The 4dσ level of OLi¹⁰⁺ at R = 0.8 bohr

An electron in ℝ³ has H = −½Δ − 8/r_A − 3/r_B in atomic units, with A and B fixed 0.8 apart. In ξ = (r_A+r_B)/0.8 and η = (r_B−r_A)/0.8, 4dσ has axial angular momentum m = 0, one node in ξ and 2 nodes in η. We enclose the 4dσ eigenvalue E.

Bounds are rounded outwards (lower ones down, upper ones up). Gaps and percentages come from the printed numbers, unless stated otherwise.

At R = 0 the level is the 4d state of charge 11, at −121/32. 2sσ, 3pσ and 4dσ never cross, so at large R they end at −8 (n = 2 on A), −32/9 (n = 3 on A) and −2 (n = 4 on A), 4dσ with parabolic numbers n₁ = 1, n₂ = 2.

With E = −(25/8)p², 2r_Ar_B(H−E) splits into
X = −∂(ξ²−1)∂ + p²(ξ²−1) − 8.8ξ on ξ > 1 and Y = −∂(1−η²)∂ + p²(1−η²) − 4η on |η| < 1.
Let α be X's second eigenvalue, and β Y's third. Both grow with p, and they cancel at the p of 4dσ. So any p and λ with α ≥ λ ≥ −β prove E ≥ −(25/8)p², and the reverse inequalities prove the reverse.

For a lower bound take p = 1.19 and λ = −7.02, and put ν = 8.8/2p = 440/119 and x = 2.38(ξ−1). Expand in Laguerre functions, f = e^(−x/2) Σ cₖLₖ(x). X is the diagonal 4.76(k+1/2) − ν(ν−1) − 8.8, plus D†D with D = x d/dx + x/2 − 321/119. D†D is a sum of squares that link neighbouring k. Dropping the squares that reach k ≥ 4 can only lower X + 7.02. It leaves a diagonal tail ≥ 9.66 and this form, exact in the proof and rounded here:
−9.374c₀² − 4.614c₁² + 0.1461c₂² + 4.906c₃² + (2.697c₀ + c₁)² + (1.697c₁ + 2c₂)² + (0.6975c₂ + 3c₃)².
Gaussian elimination, here and below on the exact form, gives the pivots −2.10 (c₀), 2.74 (c₁), 0.421 (c₂), 3.51 (c₃). Each negative one counts an eigenvalue under λ, and with one negative pivot, α ≥ −7.02.

On series Σ (2l+1)uₗPₗ(η) of Legendre polynomials, Y − 7.02 has the form Σ [(2l+1)(l²+l−11.02)uₗ² + 4(l+1)(uₗ−uₗ₊₁)² + 1.4161(l+1)(l+2)(uₗ−uₗ₊₂)²/(2l+3)]. Dropping the squares that reach l ≥ 6 leaves a tail ≥ 30.98 and this symmetric 6×6 band matrix:
l | diagonal | to l+1 | to l+2 | pivot
0 | −6.076 | −4 | −0.9441 | −6.08
1 | −13.36 | −8 | −1.699 | −10.7
2 | −1.728 | −12 | −2.428 | 3.49
3 | 39.71 | −16 | −3.147 | 6.39
4 | 119.2 | −20 | – | 31.0
5 | 231.9 | – | – | 198
With 2 negative pivots, β ≥ 7.02 and E ≥ −(25/8)(1.19)² ≥ −4.426.

For an upper bound keep every square, but set the coefficients with k ≥ 4 or l ≥ 6 to zero, which can only raise α and β. At p = 1.185, λ = −7.05 and ν = 880/237, X + 7.05 gives
−9.454c₀² − 4.714c₁² + 0.02612c₂² + 4.766c₃² + (2.713c₀ + c₁)² + (1.713c₁ + 2c₂)² + (0.7131c₂ + 3c₃)² + (−0.2869c₃)²,
with pivots −2.09 (c₀), 2.74 (c₁), 0.247 (c₂), −4.72 (c₃), so α < −7.05. Y − 7.05 gives Σ [(2l+1)(l²+l−11.05)uₗ² + 4(l+1)(uₗ−uₗ₊₁)² + 1.404225(l+1)(l+2)(uₗ−uₗ₊₂)²/(2l+3)]:
l | diagonal | to l+1 | to l+2 | pivot
0 | −6.114 | −4 | −0.9362 | −6.11
1 | −13.46 | −8 | −1.685 | −10.8
2 | −1.907 | −12 | −2.407 | 3.27
3 | 39.46 | −16 | −3.121 | 3.67
4 | 122.8 | −20 | – | −35.7
5 | 260.1 | – | – | 303
With 3 negative pivots, β < 7.05 and E < −4.388.

Keeping N Laguerre and L Legendre terms, and tuning p, gives these bounds on E. The spreads are the distances between the two bounds on α, and on β, at the true p.
N | L | α spread | β spread | lower | upper | gap/(−E) | time
0 | 0 | – | – | −9.68 | none | – | 4 ms
3 | 4 | 0.1 | 0.6 | −4.71 | −4.34 | 8.4% | 7 ms
4 | 6 | 0.0004 | 0.002 | −4.4055 | −4.4041 | 0.032% | 5 ms
5 | 8 | 1×10⁻⁵ | 7×10⁻⁷ | −4.4042659 | −4.4042578 | 0.00018% | 5 ms
6 | 8 | 1×10⁻⁶ | 7×10⁻⁷ | −4.40426298 | −4.40426205 | 2.1×10⁻⁵% | 7 ms
8 | 10 | 2×10⁻⁸ | 4×10⁻¹¹ | −4.4042623978 | −4.4042623887 | 2.1×10⁻⁷% | 7 ms
The first row, with no squares, solves 6p + 4.4/p − 19.36/p² = 6.8. With long cuts but one whole group of squares omitted, the bound is −7.10 without 4(1−η) (61% too low), −6.06 without D†D (38% too low) and −4.77 without p²(1−η²) (8.3% too low).

Uncertified, the eigenfunctions of X and Y for 4dσ have ⟨ξ⟩ = 2.165, ⟨ξ²⟩ = 6.659, ⟨η⟩ = −0.200 and ⟨η²⟩ = 0.554. So ⟨1/r_A⟩ = (5/2)(2.165 − 0.200)/(6.659 − 0.554) = 0.805, ⟨1/r_B⟩ = (5/2)(2.165 + 0.200)/(6.659 − 0.554) = 0.968. Their unrounded values give ⟨−½Δ⟩ = 4.94 and, by the virial theorem, dE/dR = −0.67.

Going through the united atom's n = 4 shell, cuts that reach a gap of 0.01% before rounding give:
level | ξ, η nodes | p | N | L | E
4sσ | 3, 0 | 0.99 | 7 | 5 | [−3.0740, −3.0737]
4pσ | 2, 1 | 1.1 | 4 | 6 | [−3.6543, −3.6540]
4pπ | 2, 0 | 1.0 | 5 | 5 | [−3.2718, −3.2716]
4dσ | 1, 2 | 1.2 | 4 | 7 | [−4.4044, −4.4041]
4dπ | 1, 1 | 1.1 | 4 | 6 | [−3.7770, −3.7767]
4dδ | 1, 0 | 1.1 | 4 | 5 | [−3.4644, −3.4643]
4fσ | 0, 3 | 1.1 | 4 | 7 | [−4.0068, −4.0064]
4fπ | 0, 2 | 1.1 | 4 | 6 | [−3.9148, −3.9144]
4fδ | 0, 1 | 1.1 | 3 | 5 | [−3.7576, −3.7573]
4fφ | 0, 0 | 1.1 | 3 | 4 | [−3.5974, −3.5971]
This proves 4dσ < 4fσ < 4fπ < 4dπ < 4fδ < 4pσ < 4fφ < 4dδ < 4pπ < 4sσ.